# What squares of pair operators can't prove: 6 electrons in 5 orbitals of [CH₂=CHCH₂···H···H]⁻ with H1 1.10 Å from C2 and 2.07 Å from H10

The reacting complex [CH₂=CHCH₂···H···H]⁻, with H1 1.10 Å from C2 and 2.07 Å from H10, in a straight line. Bond lengths in Å: C2–H5 1.09. We keep 6 electrons in 5 localized RHF/6-31G* orbitals, and freeze the other 20. Filled in the mean field: 1 = σ(C2–H5), 2 = σ(H1–C2), 3 = s(H10). Empty: 4 = σ*(C2–H5), 5 = σ*(H1–C2).

H = Σ h_pq E_pq + ½ Σ (pq|rs) (E_pq E_rs − δ_qr E_ps), where E_pq = a†_p↑ a_q↑ + a†_p↓ a_q↓. It is defined by these rounded integrals, in units of 10 millihartree, with h_pq = h_qp and (pq|rs) = (qp|rs) = (rs|pq). Any others are zero.
h11 = −230, h22 = −238, h33 = −126, h44 = −145, h55 = −149, h12 = −15, h13 = 2, h14 = −19, h15 = 7, h24 = −6, h25 = 8, h34 = 1, h35 = −11, h45 = 3
(11|11) = 68, (11|22) = 41, (11|33) = 16, (11|44) = 63, (11|55) = 39, (22|22) = 68, (22|33) = 22, (22|44) = 43, (22|55) = 62, (33|33) = 52, (33|44) = 16, (33|55) = 26, (44|44) = 63, (44|55) = 41, (55|55) = 62
(12|12) = 2, (14|14) = 15, (15|15) = 2, (24|24) = 2, (25|25) = 15, (35|35) = 3, (45|45) = 2
(11|12) = 2, (11|14) = −1, (11|15) = −2, (11|23) = −2, (11|24) = 3, (11|25) = −9, (11|34) = −1, (11|35) = 4, (11|45) = −1, (22|12) = 3, (22|13) = −1, (22|14) = 10, (22|15) = −2, (22|23) = −1, (22|24) = 1, (22|35) = 6, (22|45) = −1, (33|14) = 1, (33|15) = −1, (33|23) = 1, (33|25) = 4, (33|34) = 1, (33|35) = −6, (33|45) = −1, (44|12) = 1, (44|15) = −1, (44|23) = −2, (44|24) = 2, (44|25) = −10, (44|34) = −1, (44|35) = 4, (55|12) = 2, (55|14) = 9, (55|15) = −2, (55|24) = 1, (55|25) = 4, (55|35) = 5
(12|14) = 1, (12|15) = −2, (12|24) = 2, (12|45) = −1, (14|23) = −1, (14|25) = −4, (14|35) = 1, (15|24) = −1, (15|45) = 2, (23|25) = 2, (24|45) = −2

Proved bounds are rounded outwards, and gaps and percentages come from the printed numbers. Means, estimates and other approximate numbers below are rounded one at a time, so a list of them can miss its exact total in the last digit, and one that shows as zero may just be small.

A lower bound L on the lowest energy E of 6 electrons is proved by writing H − L as a sum of squares |A|² = A†A, plus terms that vanish for 6 electrons. Suppose that each A is a linear combination of annihilators and products of two annihilators, or is the adjoint of one. These are the D and Q conditions on the two-electron density matrix. How high can L be? It can't exceed the mean of H under any linear rule for taking means that gives 1 the mean 1, those vanishing terms the mean 0, and each such square a nonnegative mean, even if no state has those means. The aim is to build such a rule by hand, with as low an energy as possible, and then to find a square of another type that rules it out.

## How pairs couple

The mean-field determinant Φ = |22200⟩ has the energy −2·230 − 2·238 − 2·126 + 68 + 68 + 52 + 4·41 + 4·16 + 4·22 − 2·2 = −688. Let P_pp = a_p↓ a_p↑ and P_pq = a_q↓ a_p↑ + a_p↓ a_q↑ remove singlet pairs, and let R_pq = (√2 a_q↑ a_p↑, a_q↓ a_p↑ + a_q↑ a_p↓, √2 a_q↓ a_p↓) remove a triplet pair. Write P12 for P_pq with p = 1 and q = 2, and so on. Each of these operators with p ≠ q is √2 times a normalized one.

H moves a normalized pair from the filled orbitals i, j to the empty orbitals a, b with the amplitude (ia|jb) + (ib|ja) for a singlet and (ia|jb) − (ib|ja) for a triplet, except that each doubly occupied orbital brings a factor 1/√2. Where that factor occurs once, we use 0.7, which keeps the numbers rational and just shrinks that excitation by 1%.

| singlet from | to 44 | to 45 | to 55 |
| --- | --- | --- | --- |
| 11 | 15 | 0 | 2 |
| 12 | 0 | −5 | 0 |
| 13 | 0 | 1 | 0 |
| 22 | 2 | 0 | 15 |
| 23 | 0 | 0 | 0 |
| 33 | 0 | 0 | 3 |

| triplet from | to 45 |
| --- | --- |
| 12 | −3 |
| 13 | 1 |
| 23 | 0 |

## A density matrix that no state has

In a real state, each excitation with the amplitude t has to be paid for with a probability t² of being excited. But pair operators can't tell whether several excitations share the same probability. Choose some filled orbitals and as many empty ones, and let Ω be Φ with all the electrons of the first moved into the second. Match the pairs in the first set one-to-one with those in the second, singlets with singlets and triplets with triplets, and let χ be the sum of those pair excitations of Φ, each with the sign that lowers the energy. Then take means with
ρ = (|Φ⟩⟨Φ| + t |χ⟩⟨Φ| + t |Φ⟩⟨χ| + t² |Ω⟩⟨Ω|)/(1 + t²).
With two or more orbitals in each set, this isn't a positive operator. But if A removes two electrons, with the vectors of coefficients x on the chosen filled pairs and y on the chosen empty ones, then |AΦ| ≥ |x|, |AΩ| ≥ |y| and |⟨Aχ|AΦ⟩| ≤ |x||y|. So the mean of |A|² is at least (|x| − t|y|)²/(1 + t²) ≥ 0. The same holds if A adds two, with x and y exchanged, and operators that add or remove one electron don't see χ at all. With v = −⟨χ|H|Φ⟩, which is the sum of the sizes of the matched amplitudes with each triplet counted three times, and Δ for the energy of Ω above Φ, the mean of H lies (2tv − t²Δ)/(1 + t²) below that in Φ. The best t makes this √(Δ²/4 + v²) − Δ/2. Of the choices that empty just one orbital, the table has only the main ones.

| emptied | filled | v for the best matching | Δ | lowering |
| --- | --- | --- | --- | --- |
| 1 | 4 | 15 | 173 | 1.29 |
| 2 | 5 | 15 | 174 | 1.28 |
| 12 | 45 | 15 + 5 + 15 + 3·3 = 44 | 347 | 5.49 |
| 13 | 45 | 15 + 1 + 3 + 3·1 = 22 | 363 | 1.33 |
| 23 | 45 | 15 | 367 | 0.61 |

The best choice has Ω = |00222⟩ and
χ = (−P44†P11 + 0.5 P45†P12 − P55†P22 + 0.5 R45†·R12) Φ.
The best t is the unrounded lowering divided by v, so take t = 0.12. The mean of H is then −688 − 5.5632/1.0144 ≤ −693.48, and no proof from these squares can give a higher L.

For comparison, diagonalizing gives E ≈ −690.94, and solving the semidefinite program shows that the best such proof gives L ≈ −694.42 (both computed, not proved). So the true correlation energy is about 2.94, these squares allow 6.42, and ρ accounts for 73% of the difference.

## Looking for a square that it makes negative

The flaw in ρ is that one rare event, Ω, supports many excitations at once. An operator that undoes one electron's excitation can see that, because it meets every pair excitation that this electron is part of. So try squares of A + Σ c B, where A is E_ia, or the spin vector S_ia = ½ a_i† σ a_a with σ the Pauli matrices, and each B is an excitation E_bj or S_bj. Here i and j are among the orbitals that Ω empties, and a and b among those that it fills. Leaving out the factor 1/(1 + t²), the mean of |E_ia|² is 2t², from Ω, that of |E_bj|² is 2, from Φ, and that of E_ia†E_bj is t m, where m = ⟨χ|E_ai E_bj|Φ⟩. Different B have no cross terms. The best coefficients are therefore c = −t m/2, and leave (2 − Σ m²/2) t². For spin vectors, with m = ⟨χ|S_ai·S_bj|Φ⟩, each 2 becomes 1.5.

| A | m | lowest mean, divided by t² |
| --- | --- | --- |
| E14 | −2 with E41, 4 with E52 | −8.00 |
| E25 | 4 with E41, −2 with E52 | −8.00 |

The lowest mean is exactly zero for the other choices of A, which are E15, E24, S14, S15, S24 and S25.

So ρ fails the G condition. Take the square |E14 + 0.12 E41 − 0.24 E52|². Its values in Φ, between Φ and χ, and in Ω are 0.144, −1.2 and 2, so its mean is
(0.144 − 2.4 t + 2 t²)/(1 + t²) ≈ −0.11.
A square can't have a negative mean in any state, so no state, pure or mixed, has the one- and two-electron density matrices of ρ.

## What such squares add to the proof

A square can raise L only if it is negative under every rule that reaches L, and it stays useful in a tight proof only if it is nearly zero in the true ground state. These can pull apart, so beside each of the most negative ones, up to five in all, try the same operators with the coefficients that make it smallest in the ground state. The last column is the rise in the best L when that one square is allowed too (computed, not proved).

| operator to square | mean with ρ | mean in the ground state | rise in L |
| --- | --- | --- | --- |
| E14 + 0.12 E41 − 0.24 E52 | −0.114 | 0.091 | 0.22 |
| E14 + 0.09 E41 − 0.03 E52 | −0.025 | 0.000 | 1.22 |
| E25 − 0.24 E41 + 0.12 E52 | −0.114 | 0.091 | 0.22 |
| E25 − 0.03 E41 + 0.09 E52 | −0.025 | 0.000 | 1.18 |

## Result

It is proved that squares of pair operators alone can't give a bound above −693.48 for this Hamiltonian, which is about 25 millihartree below the computed E. With all the squares in the last table they would give about −692.32, and with every square of a one-electron operator (the full G condition) about −691.04.

# The same method for 6 electrons in 5 orbitals of [CH₂=CHCH₂···H···H]⁻ with H1 1.32 Å from C2 and 1.01 Å from H10

The reacting complex [CH₂=CHCH₂···H···H]⁻, with H1 1.32 Å from C2 and 1.01 Å from H10, in a straight line. Bond lengths in Å: C2–H5 1.09. We keep 6 electrons in 5 localized RHF/6-31G* orbitals, and freeze the other 20. Filled in the mean field: 1 = σ(C2–H5), 2 = σ(H1–C2), 3 = σ(H1–H10). Empty: 4 = σ*(C2–H5), 5 = σ*(C2–H1–H10).

H = Σ h_pq E_pq + ½ Σ (pq|rs) (E_pq E_rs − δ_qr E_ps), where E_pq = a†_p↑ a_q↑ + a†_p↓ a_q↓. It is defined by these rounded integrals, in units of 10 millihartree, with h_pq = h_qp and (pq|rs) = (qp|rs) = (rs|pq). Any others are zero.
h11 = −232, h22 = −229, h33 = −172, h44 = −149, h55 = −147, h12 = −16, h13 = 2, h14 = −21, h15 = −6, h23 = −19, h24 = −6, h25 = −4, h34 = 1, h35 = 20, h45 = −3
(11|11) = 67, (11|22) = 41, (11|33) = 21, (11|44) = 62, (11|55) = 33, (22|22) = 60, (22|33) = 32, (22|44) = 43, (22|55) = 52, (33|33) = 55, (33|44) = 21, (33|55) = 47, (44|44) = 63, (44|55) = 35, (55|55) = 62
(12|12) = 2, (14|14) = 15, (15|15) = 1, (23|23) = 2, (24|24) = 2, (25|25) = 11, (35|35) = 10, (45|45) = 1
(11|12) = 2, (11|13) = −1, (11|14) = −1, (11|15) = 1, (11|23) = −1, (11|24) = 3, (11|25) = 8, (11|35) = −5, (11|45) = 1, (22|12) = 3, (22|13) = −1, (22|14) = 10, (22|15) = 2, (22|23) = 2, (22|24) = 1, (22|25) = 3, (22|35) = −10, (22|45) = 1, (33|12) = 1, (33|13) = −1, (33|14) = 2, (33|15) = 1, (33|23) = 3, (33|25) = −9, (33|35) = 6, (33|45) = 1, (44|12) = 2, (44|13) = −1, (44|15) = 1, (44|23) = −1, (44|24) = 2, (44|25) = 9, (44|35) = −6, (55|12) = 2, (55|13) = −1, (55|14) = 7, (55|15) = 1, (55|23) = 5, (55|25) = −7, (55|35) = −7, (55|45) = 1
(12|14) = 1, (12|15) = 1, (12|24) = 2, (12|45) = 1, (14|23) = −1, (14|25) = 4, (14|35) = −2, (15|24) = 1, (15|45) = 1, (23|25) = −4, (23|35) = −2, (24|45) = 2, (25|35) = 1

A lower bound L on the lowest energy E of 6 electrons is proved by writing H − L as a sum of squares |A|² = A†A, plus terms that vanish for 6 electrons. Suppose that each A is a linear combination of annihilators and products of two annihilators, or is the adjoint of one.

## How pairs couple

The mean-field determinant Φ = |22200⟩ has the energy −2·232 − 2·229 − 2·172 + 67 + 60 + 55 + 4·41 + 4·21 + 4·32 − 2·2 − 2·2 = −716.

| singlet from | to 44 | to 45 | to 55 |
| --- | --- | --- | --- |
| 11 | 15 | 0 | 1 |
| 12 | 0 | 5 | 0 |
| 13 | 0 | −2 | 0 |
| 22 | 2 | 0 | 11 |
| 23 | 0 | 0 | 1.4 |
| 33 | 0 | 0 | 10 |

| triplet from | to 45 |
| --- | --- |
| 12 | 3 |
| 13 | −2 |
| 23 | 0 |

## A density matrix that no state has

Of the choices that empty just one orbital, the table has only the main ones.

| emptied | filled | v for the best matching | Δ | lowering |
| --- | --- | --- | --- | --- |
| 1 | 4 | 15 | 170 | 1.31 |
| 2 | 5 | 11 | 180 | 0.67 |
| 3 | 5 | 10 | 165 | 0.60 |
| 12 | 45 | 15 + 5 + 11 + 3·3 = 40 | 350 | 4.51 |
| 13 | 45 | 15 + 2 + 10 + 3·2 = 33 | 343 | 3.15 |
| 23 | 45 | 2 + 10 = 12 | 338 | 0.43 |

The best choice has Ω = |00222⟩ and
χ = (−P44†P11 − 0.5 P45†P12 − P55†P22 − 0.5 R45†·R12) Φ.
The best t is the unrounded lowering divided by v, so take t = 0.11. The mean of H is then −716 − 4.565/1.0121 ≤ −720.51, and no proof from these squares can give a higher L.

For comparison, diagonalizing gives E ≈ −719.01, and solving the semidefinite program shows that the best such proof gives L ≈ −722.48 (both computed, not proved). So the true correlation energy is about 3.01, these squares allow 6.48, and ρ accounts for 43% of the difference.

## Looking for a square that it makes negative

| A | m | lowest mean, divided by t² |
| --- | --- | --- |
| E14 | −2 with E41, −4 with E52 | −8.00 |
| E25 | −4 with E41, −2 with E52 | −8.00 |

The lowest mean is exactly zero for the other choices of A, which are E15, E24, S14, S15, S24 and S25.

So ρ fails the G condition. Take the square |E14 + 0.11 E41 + 0.22 E52|². Its values in Φ, between Φ and χ, and in Ω are 0.121, −1.1 and 2, so its mean is
(0.121 − 2.2 t + 2 t²)/(1 + t²) ≈ −0.096.
A square can't have a negative mean in any state, so no state, pure or mixed, has the one- and two-electron density matrices of ρ.

## What such squares add to the proof

The last column is the rise in the best L when that one square is allowed too (computed, not proved).

| operator to square | mean with ρ | mean in the ground state | rise in L |
| --- | --- | --- | --- |
| E14 + 0.11 E41 + 0.22 E52 | −0.096 | 0.072 | 0.26 |
| E14 + 0.09 E41 + 0.03 E52 | −0.024 | 0.001 | 0.81 |
| E25 + 0.22 E41 + 0.11 E52 | −0.096 | 0.076 | 0.23 |
| E25 + 0.03 E41 + 0.06 E52 | −0.019 | 0.001 | 0.50 |

## Result

It is proved that squares of pair operators alone can't give a bound above −720.51 for this Hamiltonian, which is about 15 millihartree below the computed E. With all the squares in the last table they would give about −721.24, and with every square of a one-electron operator (the full G condition) about −719.11.

# The same method for 6 electrons in 5 orbitals of [CH₂=CHCH₂···H···H]⁻ with H1 2.38 Å from C2 and 0.78 Å from H10

The reacting complex [CH₂=CHCH₂···H···H]⁻, with H1 2.38 Å from C2 and 0.78 Å from H10, in a straight line. Bond lengths in Å: C2–H5 1.09. We keep 6 electrons in 5 localized RHF/6-31G* orbitals, and freeze the other 20. Filled in the mean field: 1 = σ(C2–H5), 2 = sp(C2), 3 = σ(H1–H10). Empty: 4 = σ*(C2–H5), 5 = σ*(H1–H10).

H = Σ h_pq E_pq + ½ Σ (pq|rs) (E_pq E_rs − δ_qr E_ps), where E_pq = a†_p↑ a_q↑ + a†_p↓ a_q↓. It is defined by these rounded integrals, in units of 10 millihartree, with h_pq = h_qp and (pq|rs) = (qp|rs) = (rs|pq). Any others are zero.
h11 = −218, h22 = −182, h33 = −179, h44 = −135, h55 = −117, h12 = −13, h14 = −18, h15 = 2, h23 = −5, h24 = −6, h25 = 6, h35 = −14, h45 = 2
(11|11) = 67, (11|22) = 41, (11|33) = 17, (11|44) = 62, (11|55) = 19, (22|22) = 51, (22|33) = 22, (22|44) = 43, (22|55) = 26, (33|33) = 63, (33|44) = 17, (33|55) = 60, (44|44) = 63, (44|55) = 20, (55|55) = 62
(12|12) = 3, (14|14) = 15, (24|24) = 3, (25|25) = 3, (35|35) = 16
(11|12) = 2, (11|14) = −1, (11|24) = 3, (11|25) = −5, (11|35) = 3, (22|12) = 3, (22|14) = 9, (22|15) = −1, (22|23) = 1, (22|24) = 1, (22|25) = −6, (22|35) = 4, (33|12) = 1, (33|14) = 1, (33|23) = −1, (33|25) = 6, (33|35) = −1, (44|12) = 2, (44|14) = 1, (44|24) = 2, (44|25) = −6, (44|35) = 3, (55|12) = 1, (55|14) = 2, (55|15) = −1, (55|25) = 6, (55|35) = 3
(12|14) = 1, (12|15) = −1, (12|24) = 2, (12|45) = −1, (14|25) = −2, (14|35) = 1, (15|24) = −1, (23|35) = 2, (24|45) = −1

A lower bound L on the lowest energy E of 6 electrons is proved by writing H − L as a sum of squares |A|² = A†A, plus terms that vanish for 6 electrons. Suppose that each A is a linear combination of annihilators and products of two annihilators, or is the adjoint of one.

## How pairs couple

The mean-field determinant Φ = |22200⟩ has the energy −2·218 − 2·182 − 2·179 + 67 + 51 + 63 + 4·41 + 4·17 + 4·22 − 2·3 = −663.

| singlet from | to 44 | to 45 | to 55 |
| --- | --- | --- | --- |
| 11 | 15 | 0 | 0 |
| 12 | 0 | −3 | 0 |
| 13 | 0 | 1 | 0 |
| 22 | 3 | 0 | 3 |
| 23 | 0 | 0 | 0 |
| 33 | 0 | 0 | 16 |

| triplet from | to 45 |
| --- | --- |
| 12 | −1 |
| 13 | 1 |
| 23 | 0 |

## A density matrix that no state has

Of the choices that empty just one orbital, the table has only the main ones.

| emptied | filled | v for the best matching | Δ | lowering |
| --- | --- | --- | --- | --- |
| 1 | 4 | 15 | 170 | 1.31 |
| 3 | 5 | 16 | 141 | 1.79 |
| 12 | 45 | 15 + 3 + 3 + 3·1 = 24 | 345 | 1.66 |
| 13 | 45 | 15 + 1 + 16 + 3·1 = 35 | 315 | 3.84 |
| 23 | 45 | 3 + 16 = 19 | 289 | 1.24 |

The best choice has Ω = |02022⟩ and
χ = (−P44†P11 − 0.5 P45†P13 − P55†P33 − 0.5 R45†·R13) Φ.
The best t is the unrounded lowering divided by v, so take t = 0.11. The mean of H is then −663 − 3.8885/1.0121 ≤ −666.84, and no proof from these squares can give a higher L.

For comparison, diagonalizing gives E ≈ −666.39, and solving the semidefinite program shows that the best such proof gives L ≈ −668.07 (both computed, not proved). So the true correlation energy is about 3.39, these squares allow 5.07, and ρ accounts for 27% of the difference.

## Looking for a square that it makes negative

| A | m | lowest mean, divided by t² |
| --- | --- | --- |
| E14 | −2 with E41, −4 with E53 | −8.00 |
| E35 | −4 with E41, −2 with E53 | −8.00 |

The lowest mean is exactly zero for the other choices of A, which are E15, E34, S14, S15, S34 and S35.

So ρ fails the G condition. Take the square |E14 + 0.11 E41 + 0.22 E53|². Its values in Φ, between Φ and χ, and in Ω are 0.121, −1.1 and 2, so its mean is
(0.121 − 2.2 t + 2 t²)/(1 + t²) ≈ −0.096.
A square can't have a negative mean in any state, so no state, pure or mixed, has the one- and two-electron density matrices of ρ.

## What such squares add to the proof

The last column is the rise in the best L when that one square is allowed too (computed, not proved).

| operator to square | mean with ρ | mean in the ground state | rise in L |
| --- | --- | --- | --- |
| E14 + 0.11 E41 + 0.22 E53 | −0.096 | 0.090 | 0.00 |
| E14 + 0.09 E41 + 0.01 E53 | −0.008 | 0.001 | 0.50 |
| E35 + 0.22 E41 + 0.11 E53 | −0.096 | 0.090 | 0.00 |
| E35 + 0.01 E41 + 0.11 E53 | −0.008 | 0.001 | 0.47 |

## Result

It is proved that squares of pair operators alone can't give a bound above −666.84 for this Hamiltonian, which is about 4.5 millihartree below the computed E. With all the squares in the last table they would give about −667.29, and with every square of a one-electron operator (the full G condition) about −666.44.